Josephson array at offset charge 1/2 on the square lattice: moment bootstrap

On the infinite square lattice, each site has a phase θ and an integer charge n = −i∂/∂θ. A site has 4 neighbours. With ν = n − 1/2 and θ_ij = θ_i − θ_j,
H = ½ Σ ν_i² − (1/3) Σ_⟨ij⟩ cos θ_ij.
Bound the ground-state energy per site, e.

Bounds and proved ranges are rounded outwards (lower ends down, upper ends up). Gaps come from the rounded bounds.

A first lower bound is an uncertainty relation. Let C + iS = (1/3) Σ_j exp i(θ − θ_j) around a site, so that C² + S² ≤ 16/9. For A = ν − i(1/2)S, A†A ≥ 0 reads ν² ≥ ½C − ¼S². A site's energy is at least ½ν² − ½C ≥ (1/8)C² − ¼C − 2/9, so e ≥ −25/72. Using instead ν² ≥ 1/4 and C ≤ 4/3 gives −13/24.

Trial states give the upper bounds −0.1515 from a mean-field product with ⟨n⟩ = 0.50 and |⟨exp iθ⟩| = 0.73; −0.1595 from a product of clusters of 4 sites.

The bootstrap works with the moments of a large periodic lattice's ground state, which stays a ground state when averaged over the space group, complex conjugation, the global phase and (θ, ν) → (−θ, −ν). Let 1 be a neighbour of site 0, with a prime for another such neighbour, and average over the choices. Products are Weyl-ordered. Then
e = ½⟨ν²⟩ − (2/3)⟨cos(θ₀ − θ₁)⟩.
Minimizing this under constraints that the ground state obeys gives a lower bound. For any operators O, the matrix ⟨O†O′⟩ is positive (positivity), and ⟨[H, O]⟩ = 0 (stationarity). As no O can lower the energy, the matrix G(O, O′) = ½⟨O†[H, O′] + O′†[H, O]⟩ is positive too (stability). For example,
⟨[H, ν₀ exp i(θ₀ − θ₁)]⟩ = −1/6 − ½⟨cos(θ₁ − θ₁′)⟩ − ⟨ν₀ν₁ cos(θ₀ − θ₁)⟩ + ⟨ν₀² cos(θ₀ − θ₁)⟩ + (1/6)⟨cos(2θ₀ − 2θ₁)⟩ + ½⟨cos(2θ₀ − θ₁ − θ₁′)⟩ = 0
G(ν, ν) = (2/3)⟨cos(θ₀ − θ₁)⟩
G(exp(iθ), exp(iθ)) = 1/2
G(ν exp(iθ), ν exp(iθ)) = 1/8 + (3/2)⟨ν²⟩ + (2/3)⟨cos(θ₀ − θ₁)⟩
G(exp(iθ), ν exp(iθ)) = 1/4 + ⟨ν²⟩

The first rung is positivity for the operators 1, ν₀, and ν_j and exp ±iθ_0j for the 4 neighbours j of site 0. Later rungs add stationarity and stability, which grow with the moments in use, and these groups of operators (not counting any that the first rung has):
phases (25 operators): exp iθ within three steps
far (32 operators): ν and exp iθ_ij on bonds with an end within one step
two-step (28 operators): exp iθ_ik for two-step paths ijk that contain site 0
doubles (44 operators): exp 2iθ_ij on bonds at site 0, and exp ±i(θ_ji + θ_jk) for paths ijk that contain site 0
kicks (26 operators): exp iθ_i times 1, ν_i, ν_j or exp iθ_ij on the same bonds
currents (16 operators): ν_i exp ±iθ_ij there
integers: ⟨O†N(N − 1)O′⟩ is positive for phase factors O, as N = n₀ or n₀ + n_j is a whole number
Each dual certificate is checked in interval arithmetic. Its residual is controlled by a priori bounds from ⟨ν²⟩ ≤ 1.6, which holds because e is at most the energy of n = 0.

Each row keeps the earlier constraints. Where there was a choice, the first column shows the gap that each candidate would leave, and the best was taken. Gaps to −0.1595 are relative to the best trial state's gain over the state n = 0, which is 1/8 + 0.1595 = 0.2845.
gap if added | added | moments | largest matrix | e ≥ | gap | seconds (other candidates excluded)
– | first rung | 10 | 14 | −0.2885 | 45% | 0.01
phases 45%, far 41%, two-step 35%, doubles 29%, kicks 25%, currents 25%, integers 45%, stationarity 45%, stability 45% | kicks | 29 | 26 | −0.2304 | 25% | 0.02
phases 21%, far 24%, two-step 24%, doubles 25%, currents 25%, integers 25%, stationarity 25%, stability 24% | phases | 55 | 46 | −0.2206 | 21% | 0.05
far 21%, two-step 21%, doubles 21%, currents 21%, integers 21%, stationarity 21%, stability 21% | integers | 79 | 46 | −0.2190 | 21% | 0.06
far 21%, two-step 21%, doubles 21%, currents 17%, stationarity 20%, stability 20% | currents | 81 | 46 | −0.2075 | 17% | 0.07
far 16%, two-step 15%, doubles 16%, stationarity 17%, stability 16% | two-step | 166 | 58 | −0.2022 | 15% | 0.1
far 14%, doubles 14%, stationarity 15%, stability 15% | doubles | 260 | 102 | −0.1996 | 14% | 0.3
far 14%, stationarity 14%, stability 14% | stability | 408 | 102 | −0.1986 | 14% | 0.6
far 13%, stationarity 14% | far | 513 | 134 | −0.1959 | 13% | 1
– | stationarity | 513 | 134 | −0.1954 | 13% | 1
The last rung has 50 stationarity equations. Its gap is 16% without currents, 14% without integers, 14% without doubles, 14% without far and still 13% without any one of stability, two-step, stationarity, kicks or phases.

Some optimal moments of the first and last rungs follow. They are uncertified, and quantities at an optimum use their unrounded values. Extremizing a moment on the last rung, with the energy held below the best trial state's, proves a range for it. A dash marks a first-rung moment that isn't in e.
moment | first rung | last rung | proved range
⟨ν²⟩ | 0.25 | 0.40 | 0.34 to 0.53
⟨cos(θ₀ − θ₁)⟩ | 0.62 | 0.59 | 0.49 to 0.64
⟨ν₀ν₁⟩ | – | −0.07 | −0.13 to 0.02
⟨cos(2θ₀ − 2θ₁)⟩ | – | 0.12 | 0.03 to 0.17
At the last optimum, G(exp(iθ), ν exp(iθ))² ≤ G(exp(iθ), exp(iθ)) G(ν exp(iθ), ν exp(iθ)) reads 0.650² ≤ 0.500 × 1.12. In all, −0.1954 ≤ e ≤ −0.1595. Fitted to the last rung's moments, the operator A ≈ ν₀ − 0.34i Σ_j sin θ_0j + 0.049i Σ_j sin 2θ_0j has ⟨A†A⟩ = 0.024 before rounding, against 0.40 for its first term alone, so its square is a nearly tight constraint.

With kicks, phases, integers, currents and two-step added, at other Josephson couplings:
factor | e ≥ | trial state's e | ⟨ν²⟩
1/4 | 0.061 | 0.074 | 0.249 to 0.325
1/2 | −0.016 | 0.008 | 0.25 to 0.44
2 | −0.643 | −0.594 | 0.38 to 0.94
4 | −1.654 | −1.576 | 0.58 to 1.43